Laser alignment of terephthalonitrile at 5 GW/cm²

Treat terephthalonitrile (SMILES N#Cc1ccc(C#N)cc1) as a rigid rotor with polarizabilities 25.6, 13.57 and 8.2 Å³ along its principal axes of inertia a, b and c (B3LYP/def2-SVPD), in a linearly polarized, nonresonant laser. With no angular momentum about the polarization, a state is a function of the polarization's direction n = (x, y, z) in that frame. In GHz, with L = −i n×∇ on the unit sphere, rounded rotational constants, a coupling of 0.3163 per Å³·GW/cm² and an isotropic shift dropped,

H = 5.61 L_x² + 0.704 L_y² + 0.626 L_z² − 27.5x² − 8.5y².

Ignoring nuclear spin, bound the ground level E, the distance δ to the lowest level that is odd under n → −n, and the alignment ⟨x²⟩. All claims are about this model, not about experiment.

Bounds, including derived ones, are rounded outwards (lower ones down, upper ones up). Percentages come from the printed numbers.

Write X = x², Y = y² and Z = z², so that X + Y + Z = 1. Since ‖(iL_x − w·yz)ψ‖² ≥ 0, L_x² ≥ w(Z − Y) − w²YZ for any real w, and cyclically for the other axes. The choices w = (−0.35, 5.5, −5.15) give

5.61 L_x² ≥ −1.9635(Z − Y) − 0.687225YZ,
0.704 L_y² ≥ 3.872(X − Z) − 21.296ZX,
0.626 L_z² ≥ −3.2239(Y − X) − 16.603085XY,

so H ≥ U ≈ −20.4041X − 9.7604Y − 5.8355Z − 0.6872YZ − 21.296ZX − 16.6031XY. A quadratic on a triangle is lowest at a corner, or at a stationary point of an edge or of the inside. The corners give −20.4041, −9.7604 and −5.8355, and the stationary points −20.9354 at (0.842, 0, 0.158), −20.9389 at (0.821, 0.179, 0) and −20.9402 at (0.827, 0.118, 0.055). Hence E ≥ −20.941, where the potential alone gives −27.5.

The table shows what each square is worth, with the other w's optimized again. If the w's add to zero, U is the local energy of the exponential of a quadratic form, as in Barta's method. Slack is the distance to the best upper bound below, −20.345421749, relative to the zero-point energy 7.15.

choice | bound | slack
all three free | −20.941 | 8.3%
sum zero: (−0.35, 5.5, −5.15) | −20.941 | 8.3%
without 5.61 L_x² | −20.962 | 8.6%
without 0.704 L_y² | −23.15 | 39%
without 0.626 L_z² | −22.62 | 32%

Here the third free parameter gains almost nothing over Barta's form.

From above, |x|⁴ has ⟨x²⟩ = 9/11 and energy 1.33·16/7 − 27.5·9/11 − 8.5/11, so E ≤ −20.232, too high by 1.6% of the zero-point energy. To converge, keep the spherical harmonics of one parity up to degree J (Ritz's upper bound), and among the rest replace the potential by −27.5. That lowers H and leaves only degree J + 2 coupled, while higher degrees lie above 0.626(J + 4)(J + 5) − 27.5.

J (even, odd) | E | odd level | δ | time
0, 1 | [−27, −12] | [−24.5, −16.8] | [−13, 11] | 9 ms
2, 3 | [−22.0, −19.1] | [−20.65, −20.00] | [−1.6, 2.0] | 10 ms
4, 5 | [−20.39, −20.27] | [−20.346, −20.328] | [−0.08, 0.07] | 10 ms
6, 7 | [−20.3459, −20.3438] | [−20.34079, −20.34057] | [0.0030, 0.0054] | 20 ms
8, 9 | [−20.345425, −20.345407] | [−20.3407442, −20.3407429] | [0.004662, 0.004683] | 20 ms
10, 11 | [−20.345421758, −20.345421690] | [−20.340743981, −20.340743976] | [0.00467770, 0.00467779] | 40 ms
12, 13 | [−20.345421751, −20.345421749] | [−20.340743981, −20.340743979] | [0.00467776, 0.00467778] | 60 ms

This passes the three squares at J = 4. Without the laser δ would be 1.33, so it is now 0.0035 of that. E is concave in the coefficient 27.5 of −x², with slope −⟨x²⟩. It is at least −20.09697 at 27.2 and −20.59424 at 27.8, and at most −20.34542 midway. So (−20.09697 + 20.34542)/0.3 ≤ ⟨x²⟩ ≤ (−20.34542 + 20.59424)/0.3, and the a axis of terephthalonitrile has 0.8281 ≤ ⟨x²⟩ ≤ 0.8294. The last Ritz state has means (0.829, 0.088, 0.083) for (X, Y, Z), uncertified.

Gaps and ratios use the printed bounds unless stated. Intermediate decimals and uncertified values are each rounded from full precision.